Consistent marginals for the spin-1 XYZ chain with biquadratic exchange

Each site n ∈ ℤ has a spin Sₙ of length 1 (ħ = 1), and

H = Σₙ [SˣₙSˣₙ₊₁ + 0.75 SʸₙSʸₙ₊₁ + 0.2 SᶻₙSᶻₙ₊₁ + (Sₙ·Sₙ₊₁)²].

Bound the ground-state energy per site, e, by requiring a cluster's density matrix to look translation invariant.

Gaps and percentages come from the printed, rounded numbers, unless stated otherwise.

On S₁S₂S₃, sharing each term equally among its copies gives

K = (1/2) [Sˣ₁Sˣ₂ + Sˣ₂Sˣ₃ + (S₁·S₂)² + (S₂·S₃)²] + (3/8) (Sʸ₁Sʸ₂ + Sʸ₂Sʸ₃) + (1/10) (Sᶻ₁Sᶻ₂ + Sᶻ₂Sᶻ₃),

whose translates add up to H. The sectors of K begin at 0.493 for even parity of the number of steps down from all spins up and 0.3246 for odd. So e ≥ 0.3246 (bounds are verified and rounded outwards). Averaged over translations, the true state has the same reduced density matrix (marginal) on S₁S₂ and S₂S₃, and minimizing ⟨K⟩ under that condition raises the bound to 0.35. To see what matters, each row below requires one more operator to have the same mean on all its copies in the cluster. Each was picked for its gain and simplicity, from up to 13 tried at that step.

operator | copies' means in the previous optimal density matrix | e ≥ | part of the full gain so far
(Sᶻₙ)² | 0.73, 0.54, 0.73 | 0.3459 | 84%
(Sˣₙ)² | 0.63, 0.73, 0.63 | 0.35 | 100%

The multipliers of these conditions add terms that cancel between translates. Rounded, they give the certificate

K′ = 0.5 Sˣ₁Sˣ₂ + 0.5 Sˣ₂Sˣ₃ + 0.375 Sʸ₁Sʸ₂ + 0.375 Sʸ₂Sʸ₃ + 0.1 Sᶻ₁Sᶻ₂ + 0.1 Sᶻ₂Sᶻ₃ + 0.5 (S₁·S₂)² + 0.5 (S₂·S₃)² + 0.1 (Sᶻ₁)² − 0.2 (Sᶻ₂)² + 0.1 (Sᶻ₃)² − 0.05 (Sˣ₁)² + 0.1 (Sˣ₂)² − 0.05 (Sˣ₃)².

The sectors of K′ begin at 0.383 for even parity and 0.3495 for odd. The lowest is a root of 256λ³ − 768λ² + 652λ − 145. So e ≥ 0.3495. The last row's 0.35 uses the multipliers before rounding, in a separate certificate.

On S₁…S₄, equal shares give 0.3937, and equal marginals on S₁S₂S₃ and S₂S₃S₄ give 0.4501.

operator | copies' means in the previous optimal density matrix | e ≥ | part of the full gain so far | lost if only this row is dropped (from unrounded values)
(Sᶻₙ)²(Sᶻₙ₊₁)² | 0.03, 0.22, 0.03 | 0.4250 | 55% | 0.5%
(Sᶻₙ)² | 0.62, 0.52, 0.52, 0.62 | 0.4421 | 86% | 0.4%
(Sᶻₙ)²(Sˣₙ₊₁)² | 0.448, 0.483, 0.514 | 0.4433 | 88% | 1%
SʸₙSʸₙ₊₁ | −0.280, −0.263, −0.287 | 0.4435 | 88% | 3%
SˣₙSˣₙ₊₁ | −0.393, −0.372, −0.391 | 0.44429 | 90% | 3%
(Sₙ·Sₙ₊₁)² | 1.042, 1.054, 1.041 | 0.4452 | 91% | 2%

Rounded, the multipliers of these conditions give

K″ = 0.27 Sˣ₁Sˣ₂ + 0.465 Sˣ₂Sˣ₃ + 0.265 Sˣ₃Sˣ₄ + 0.17 Sʸ₁Sʸ₂ + 0.415 Sʸ₂Sʸ₃ + 0.165 Sʸ₃Sʸ₄ + 0.065 Sᶻ₁Sᶻ₂ + 0.07 Sᶻ₂Sᶻ₃ + 0.065 Sᶻ₃Sᶻ₄ + 0.265 (S₁·S₂)² + 0.495 (S₂·S₃)² + 0.24 (S₃·S₄)² + 0.075 (Sᶻ₁)²(Sᶻ₂)² − 0.245 (Sᶻ₂)²(Sᶻ₃)² + 0.17 (Sᶻ₃)²(Sᶻ₄)² − 0.03 (Sᶻ₁)² + 0.12 (Sᶻ₂)² + 0.03 (Sᶻ₃)² − 0.12 (Sᶻ₄)² − 0.055 (Sᶻ₁)²(Sˣ₂)² + 0.055 (Sᶻ₃)²(Sˣ₄)².

The sectors of K″ begin at 0.4448 for even parity and 0.4447 for odd. So e ≥ 0.4447. The last row's 0.4452 uses the multipliers before rounding, and the full 0.4501 uses all the conditions, in separate certificates.

Matrix-product states of bond dimension χ give e ≤ 0.568 (χ = 2), 0.523 (χ = 4), 0.511 (χ = 8), 0.506 (χ = 16) and 0.505 (χ = 32). The best product state found has 0.750, so the correlation energy is about 0.245. The table's three lower bounds impose no condition, equal means for the terms of H, and equal marginals. The gap from the third to 0.505 is given relative to the correlation energy.

cluster | states | no condition | terms of H | marginals | gap | time
S₁S₂ | 9 | 0 | 0 | 0 | 206% | 0.03 s
S₁S₂S₃ | 27 | 0.3246 | 0.3246 | 0.35 | 63% | 0.04 s
S₁…S₄ | 81 | 0.3937 | 0.445 | 0.4501 | 22% | 0.09 s
S₁…S₅ | 243 | 0.390 | 0.449 | 0.453 | 21% | 2 s

Hence 0.453 ≤ e ≤ 0.505. The lower bound comes from the marginals on S₁…S₅, by a separate certificate that is not printed. On S₁…S₅, operators outside H close 7% of the gap left at 0.449.

uncertified mean | optimum on 3 spins | on 5 | trial state
SˣₙSˣₙ₊₁ | −0.333 | −0.415 | −0.376
SʸₙSʸₙ₊₁ | −0.333 | −0.215 | −0.207
SᶻₙSᶻₙ₊₁ | −0.333 | −0.103 | −0.083
(Sₙ·Sₙ₊₁)² | 1.000 | 1.050 | 1.052
(Sᶻₙ)² | 0.667 | 0.601 | 0.605
(Sˣₙ)² | 0.667 | 0.770 | 0.739

The optimum has entropy under 0.01 bits on S₁S₂S₃ but 1.58 on S₁S₂, a drop that no translation-invariant state can have. On S₁…S₅ the drop is 1.5 bits.

With coefficient g on O = (Sₙ·Sₙ₊₁)², equal marginals within S₁…S₄ and freshly optimized trial states with χ ≤ 16 give:

g | e ≥ | e ≤ | product state | gap | ⟨O⟩ at the optimum | in the trial state
0.25 | −0.554 | −0.538 | −0.500 | 42% | 1.921 | 2.026
0.5 | −0.143 | −0.082 | 0.000 | 74% | 1.414 | 1.588
1 | 0.4501 | 0.506 | 0.750 | 23% | 1.052 | 1.053
1.5 | 0.965 | 1.023 | 1.289 | 22% | 1.017 | 1.021
2 | 1.470 | 1.530 | 1.805 | 22% | 1.008 | 1.011